Magnetization steps of spins 3/2 on a sawtooth ring of 3 triangles

All 6 sites have spin s = 3/2. H = Σ J Sᵢ·Sⱼ over 9 bonds:
J = 3 on 1–2, 1–6, 2–3, 3–4, 4–5, 5–6
J = 1 on 1–3, 1–5, 3–5
Bound the lowest energy E(S) of each total spin. With M the total Sᶻ, which M are provably the ground state's in H − hM?

Bounds on E(S) are rounded outwards (lower ones down, upper ones up). Gaps, steps and percentages come from the printed numbers.

The polarized state has E(9) = 6×6.75 + 3×2.25 = 47.25. A magnon Σ uᵢS⁻ᵢ lowers this by ε if εuᵢ = Σⱼ J sⱼ(uᵢ − uⱼ). Here Σⱼ J sⱼ is 12 on {1,3,5} and 9 on {2,4,6}, which leads to ε(ε − 18)(ε² − (45/2)ε + 405/4)² = 0. The largest ε is 18. With each spin split into 2s spins 1/2, magnons are bosons whose hard cores and SᶻSᶻ repulsion (J > 0) only raise the energy, so E(9 − k) ≥ 47.25 − 18k, and ε is the saturation field. A mode with this ε has u = 1 on {1,3,5} and −1 on {2,4,6}.

For S = 3, split H − 7.3M into solvable pieces, whose minima add up to a lower bound. S(A) sums the spins on the sites A, and a ⊗ b → c gives the sizes of two spins and of their sum. M′ is a piece's own M:
  1.4 S₁·S₂ − 1.4M′ is least at 3/2 ⊗ 3/2 → 0: 1.4×(−3.75) − 1.4×0 = −5.25; likewise S₁·S₆, S₂·S₃, S₃·S₄, S₄·S₅ and S₅·S₆
  0.6 S₁·S(2,6) − 1.5M′ is least at 3/2 ⊗ 3 → 3/2: 0.6×(−6) − 1.5×(3/2) = −5.85; likewise S₃·S(2,4) and S₅·S(4,6)
  0.5 S(1,2,3)² − 1.5M′ is least at spin 1/2: 0.5×0.75 − 1.5×(1/2) = −0.375; likewise S(1,5,6)² and S(3,4,5)²
Bonds in several pieces get their full J: 1.4 + 1 + 0.6 = 3 on 1–2 (and bonds equivalent by symmetry). The pieces' fields total 3×1.5 + 2×1.4 = 7.3 on every site. Subtract the squares' s(s+1) terms, 16.875. The sum is −6×5.25 − 3×5.85 − 3×0.375 − 16.875 = −67.05, so at M = S, E(S) ≥ −67.05 + 7.3S.

A moment bound minimizes ⟨H⟩ requiring only ⟨O†O⟩ ≥ 0 for spin polynomials O of a given degree (at degree 3, scalars and vectors on connected sites), and that S² acts as S(S+1) in the moments used. From degree 2 it also uses two facts about a sector's lowest state: ⟨[H, Sᵢ·Sⱼ×Sₖ]⟩ = 0, and ⟨[O, [H, O]]⟩ ≥ 0 for O = Σ c Sᵢ·Sⱼ. At S = 3 the sizes are 4 (<0.1 s), 30 (<0.1 s) and 119 (0.1 s) moments. Certified bounds on E(S), with the pieces retuned for each S:
S | multiplets | magnons ≥ | pieces ≥ | degree 1 ≥ | degree 2 ≥ | degree 3 ≥ | trial ≤
8 | 5 | 29.250 | 27.750 | 15.749 | 28.640 | 29.249 | 29.250
7 | 15 | 11.250 | 8.583 | −0.251 | 12.030 | 12.679 | 12.696
6 | 35 | −6.750 | −8.250 | −14.251 | −2.561 | −1.892 | −1.760
5 | 64 | −24.750 | −22.179 | −26.251 | −15.111 | −14.467 | −14.351
4 | 96 | −42.750 | −34.250 | −36.251 | −25.595 | −25.034 | −24.897
3 | 120 | −60.750 | −45.150 | −44.251 | −33.993 | −33.543 | −33.446
2 | 120 | −78.750 | −51.750 | −50.251 | −40.300 | −39.933 | −39.862
1 | 90 | −96.750 | −51.750 | −54.251 | −44.486 | −44.182 | −44.144
0 | 34 | −114.750 | −51.750 | −56.251 | −46.540 | −46.294 | −46.276
At S = 0 the degree 3 minimization didn't converge, so that bound holds but may be needlessly low.

Relative to the spectrum's width, about 47.25 + 46.276 = 93.526, the worst gaps to the trial energies are 73% for magnons (at S = 0), 13% for pieces (at S = 2), 14% for degree 1 (at S = 8), 0.86% for degree 2 (at S = 6) and 0.15% for degree 3 (at S = 4).

M = S is lowest wherever its trial energy − hS is below the lower bound − hS′ of every other spin S′. That proves these steps below saturation:
  M = 0 between h = 0 and −44.182 + 46.276 = 2.094
  M = 1 between h = −44.144 + 46.294 = 2.15 and −39.933 + 44.144 = 4.211
  M = 2 between h = −39.862 + 44.182 = 4.32 and −33.543 + 39.862 = 6.319
  M = 3 between h = −33.446 + 39.933 = 6.487 and −25.034 + 33.446 = 8.412
  M = 4 between h = −24.897 + 33.543 = 8.646 and −14.467 + 24.897 = 10.43
  M = 5 between h = −14.351 + 25.034 = 10.683 and −1.892 + 14.351 = 12.459
  M = 6 between h = −1.76 + 14.467 = 12.707 and 12.679 + 1.76 = 14.439
  M = 7 between h = 12.696 + 1.892 = 14.588 and 29.25 − 12.696 = 16.554
  M = 8 between h = 29.25 − 12.679 = 16.571 and 47.25 − 29.25 = 18
The widest of these, at M = 0, spans 12% of the saturation field.